LiHe⁴⁺ at a bond length of 0.4: a short moment bootstrap, with its complete proof

An electron moves around two fixed nuclei on the z axis: A, of charge 3, at z = −0.2, and B, of charge 2, at z = 0.2. Its distances are a from A and b from B. E is the ground-state energy. In atomic units, without the constant Coulomb energy between A and B,
  H = −∇²/2 + V, with V = −3/a − 2/b.
A large variational calculation gives a computed E, which guides the searches but is not used in the proofs. The task is to bound E from both sides without a basis set, by a proof that can be checked by hand.

The configurations are |a − b| ≤ 0.4 ≤ a + b. Let c = (a² + b² − 0.16)/(2ab), the cosine of the angle between the directions to A and B. The lowest state is unique and has no nodes, so it is a function of a and b. With Δ = ∇²,
  |∇a|² = 1, |∇b|² = 1, ∇a·∇b = c, Δa = 2/a, Δb = 2/b.

Let ψ be the lowest state, ⟨X⟩ the mean of X with weight |ψ|², and g = ∇ ln ψ. For any function f, ⟨f(H − E)⟩ = 0, which after integrating by parts reads
  ⟨f|g|²/2 + f(V − E) − Δf/4⟩ = 0.
For any vector field Y, integrating by parts gives
  ⟨Y·g + div Y/2⟩ = 0,
where div(h∇v) = ∇h·∇v + hΔv. Here Y and ∇f must stay bounded near the charges, have no jumps, and grow at most like a power, so that no boundary term is left. The bootstrap keeps a few of these identities, forgets that they come from a wave function, and allows any probability distribution of the configuration and of g that satisfies them. The bound is the lowest energy of any allowed distribution. An identity that this distribution already satisfies can't improve it alone. One that it violates may not either, if other distributions tie with it. To prove a bound, add the identities with multipliers, so that f and Y become sums. Completing the square in g gives
  ⟨f(V − E) − Δf/4 + div Y/2 − |Y|²/(2f)⟩ ≤ 0, provided that f ≥ 0.
So if the function in these brackets is nowhere negative with E₀ in place of E, then (E − E₀)⟨f⟩ ≥ 0, and E ≥ E₀. “Proved” means that this was verified rigorously for all configurations by Bernstein subdivision. Proved bounds are rounded outwards, the window comes from the printed bounds, and its percentage is rounded up. Limits are for ε → 0⁺, and a vanishing probability can still add to a mean that is large there. The distributions are rounded, so they meet even the kept identities only to within about 3% of their terms.

Each round scans a list of 12 simple identities for single additions, taking each f with its matching Y. It also looks for groups, by adding all the identities up to some degree and, if they gain, dropping the least useful in turn. It sets aside additions that gain too little, are numerically doubtful, or would bring more than 6 new identities or 10 in all. Of the rest it keeps the one with the largest estimate of ln(old gap/new gap)/(n + 1), even if another has a better bound. Here n is the number of identities added, and the gap is to the computed E. Any other additions shown are picked afterwards, and only if their bounds are worse and don't nearly tie. The tests on the distributions also come afterwards, and play no part in the choice.

Start with (1), (2) and (3):
  (1) f = 1: ⟨|g|²⟩/2 − 3⟨1/a⟩ − 2⟨1/b⟩ − E = 0.
  (2) Y = ∇a: ⟨∇a·g⟩ + ⟨1/a⟩ = 0.
  (3) Y = ∇b: ⟨∇b·g⟩ + ⟨1/b⟩ = 0.
With f = 1 and Y = 3∇a + 2∇b, E ≥ −12.5 is proved.
The allowed distribution with the lowest energy is about this one (computed), which no wave function has:
  probability 1 at a = 0.5, b = 0.9 (on the axis, on the side of A), with g = −3∇a − 2∇b
  probability 3.9ε at a = 0.4 + ε, b = ε (at B), with g = −3∇a − 2∇b
  probability 3ε at a = ε, b = 0.4 + ε (at A), with g = −3∇a − 2∇b

Round 1. Some of the candidate identities, tested on this distribution with E = −12.5:
  (4) f = b: ⟨b|g|²⟩/2 − ⟨1/b⟩/2 − 2 − 3⟨b/a⟩ − E⟨b⟩ = 0.
    Here the left side is 11.3 − 2.5 − 2.0 − 9.0 + 11.3 ≈ 9.1.
  (5) Y = b∇a: ⟨b∇a·g⟩ + ⟨b/a⟩ + ⟨c⟩/2 = 0.
    Here the left side is −4.50 + 3.00 + 0.50 ≈ −1.00.
  (6) Y = a∇a: ⟨a∇a·g⟩ + 3/2 = 0.
    Here the left side is −2.50 + 1.50 ≈ −1.00.
  (7) Y = b∇b: ⟨b∇b·g⟩ + 3/2 = 0.
    Here the left side is −4.50 + 1.50 ≈ −3.00.
  (8) f = a²: ⟨a²|g|²⟩/2 − 3/2 − 2⟨a²/b⟩ − 3⟨a⟩ − E⟨a²⟩ = 0.
    Here the left side is 3.13 − 1.50 − 1.80 − 1.50 + 3.13 ≈ 1.46.
  (9) Y = a²∇a: ⟨a²∇a·g⟩ + 2⟨a⟩ = 0.
    Here the left side is −1.25 + 1.00 ≈ −0.25.
  (10) Y = a²∇b: ⟨a²∇b·g⟩ + ⟨a²/b⟩ + ⟨ac⟩ = 0.
    Here the left side is −1.25 + 0.90 + 0.50 ≈ 0.15.
Adding identities to those kept so far would give (computed):
  (4), (5), (6) and (7): E ≥ −9.5
  (8), (9) and (10): E ≥ −10.7
Keep (4), (5), (6) and (7). Leaving one of them out would give, for example (computed):
  (4), (5) and (6) alone: E ≥ −9.7
  (4), (5) and (7) alone: E ≥ −10.4
With none left out, the optimum is near f = 1 + 0.625b and Y = (1.59 − 1.08a + 5.4b)∇a + (2.61 − 1.63b)∇b. To more digits, its bound is −9.45.
The search goes on, and adds identities in one more round. A short proof is then sought for each round in turn, from the last back, and this is the latest round that gives one. The best bound proved along the way, by Bernstein subdivision, is E ≥ −9.292, with f = 1 − 0.35a + 0.305b + 0.15a² and Y = (2.4853 − 2.03a + 1.9b)∇a + (1.268 + 1.7a − 0.7b)∇b.

No short proof is found for E₀ = −9.48 or −9.5, so settle for E₀ = −9.7. Try larger and larger scales for the multipliers, rounding them to whole numbers one at a time and optimizing the rest again. The shortest proof found has f = 10 + 7b and Y = (16 − 11a + 56b)∇a + (27 − 16b)∇b. Then
  Δf = 14/b
  div Y = 32/a + 54/b − 81 + 112b/a + 56c
  |Y|² = (16 − 11a + 56b)² + (27 − 16b)² + 2c(16 − 11a + 56b)(27 − 16b)
  U = f(V − E₀) − Δf/4 + div Y/2 = −14/a + 3.5/b + 42.5 + 35b/a + 67.9b + 28c
No term of f is negative, so it remains to show that 2fU ≥ |Y|². Multiply by D = 25ab, which is positive:
  2DU = −112 + 175a − 700b + 700a² + 2125ab + 2450b² + 3395ab²
  D|Y|² = −1728 + 1188a − 5024b + 10800a² + 23921ab + 14384b² − 7425a³ + 22600a²b + 15775ab² + 31400b³ + 7425a³b − 53200a²b² + 89200ab³ − 22400b⁴
  N = D(2fU − |Y|²) = 608 + 562a − 2760b − 3800a² − 1446ab + 5216b² + 7425a³ − 17700a²b + 33050ab² − 14250b³ − 7425a³b + 53200a²b² − 65435ab³ + 22400b⁴
Put a = 2v/5 + w and b = 2/5 − 2v/5 + w, with 0 ≤ v ≤ 1 and w ≥ 0. Then
  N = 310.624v + 1390.96w + 2186.688v² − 9590.4vw + 837.2w² − 5597.888v³ + 15799.52v²w + 7570.8vw² + 5433w³ + 3800.576v⁴ − 13159.68v³w + 4480v²w² + 10568vw³ + 2740w⁴
Rounding each coefficient down gives N ≥ Q, where
  Q = 310v + 1390w + 2180v² − 9600vw + 837w² − 5600v³ + 15700v²w + 7570vw² + 5430w³ + 3800v⁴ − 13200v³w + 4480v²w² + 10500vw³ + 2740w⁴
    Its terms come closest to cancelling near v = 0.99, w = 0.18, so try simple squares, including some that are small there, and choose among them by linear programming:
    = 10v²(5 − 6v)²(9 + 10vw) + 230v(1 − 6w)² + 5v²(40 + 33v)(5w − v)² + 600vw(4w − v²)² + (1 − v²)(10v² + 300w² + 16v³ + 1395v²w + 55vw² + 2075v³w) + (1 − v)³(77v + 149v² + 110vw + 452w² + 735v²w + 591vw² + 197v²w²) + 1390w(1 − v)⁵ + 3v + 2v² + 85w² + 5430w³ + 900vw³ + 2740w⁴ + 197v⁵w²
In the final forms, every term is a product of squares and of factors that are nonnegative in the allowed ranges, so N ≥ 0 everywhere, and E ≥ −9.7.

For an upper bound, try ψ = P exp(−S), with S = α(a + b) and P a polynomial. With the parameters optimized (computed), a constant polynomial gives −9.035.
For one more term in it, 13 candidates are tried. The best, and a few of those that do clearly worse, would give:
  a⁴: −9.037
  a²: −9.064
  b³: −9.042
  (a − b)²: −9.072
  b²: −9.175
Keep b².
The other 12 are tried for the next term, and are listed in the same way:
  a³: −9.191
  a⁴: −9.177
  a²: −9.201
  b: −9.191
  b³: −9.187
Keep a².

Take S = 3(a + b) and P = 1 + 4b² + a². By the variational principle E ≤ ⟨WP² + |∇P|²/2⟩/⟨P²⟩, where ⟨X⟩ is now the mean of X with weight exp(−2S). Here
  W = V + ΔS/2 − |∇S|²/2 = 1/b − 9 − 9c
  P² = 1 + 2a² + 8b² + a⁴ + 8a²b² + 16b⁴
  |∇P|²/2 = 2a² + 32b² + 16abc
Put a = 0.2(λ + μ) and b = 0.2(λ − μ). The volume element is proportional to λ² − μ², with μ from −1 to 1 and λ from 1 to ∞. Every integrand is then a polynomial times exp(−kλ), and the integrals Aₙ of λⁿ exp(−kλ) obey Aₙ = A₀ + nAₙ₋₁/k.
With the exact means, ⟨P²⟩ ≈ 3.5076 and ⟨WP² + |∇P|²/2⟩ ≈ −32.262, which proves E ≤ −9.197.

Together, −9.7 ≤ E ≤ −9.197, a window of 0.503. The continuum starts at 0, so the state is bound, and the window is at most 5.5% of its binding energy.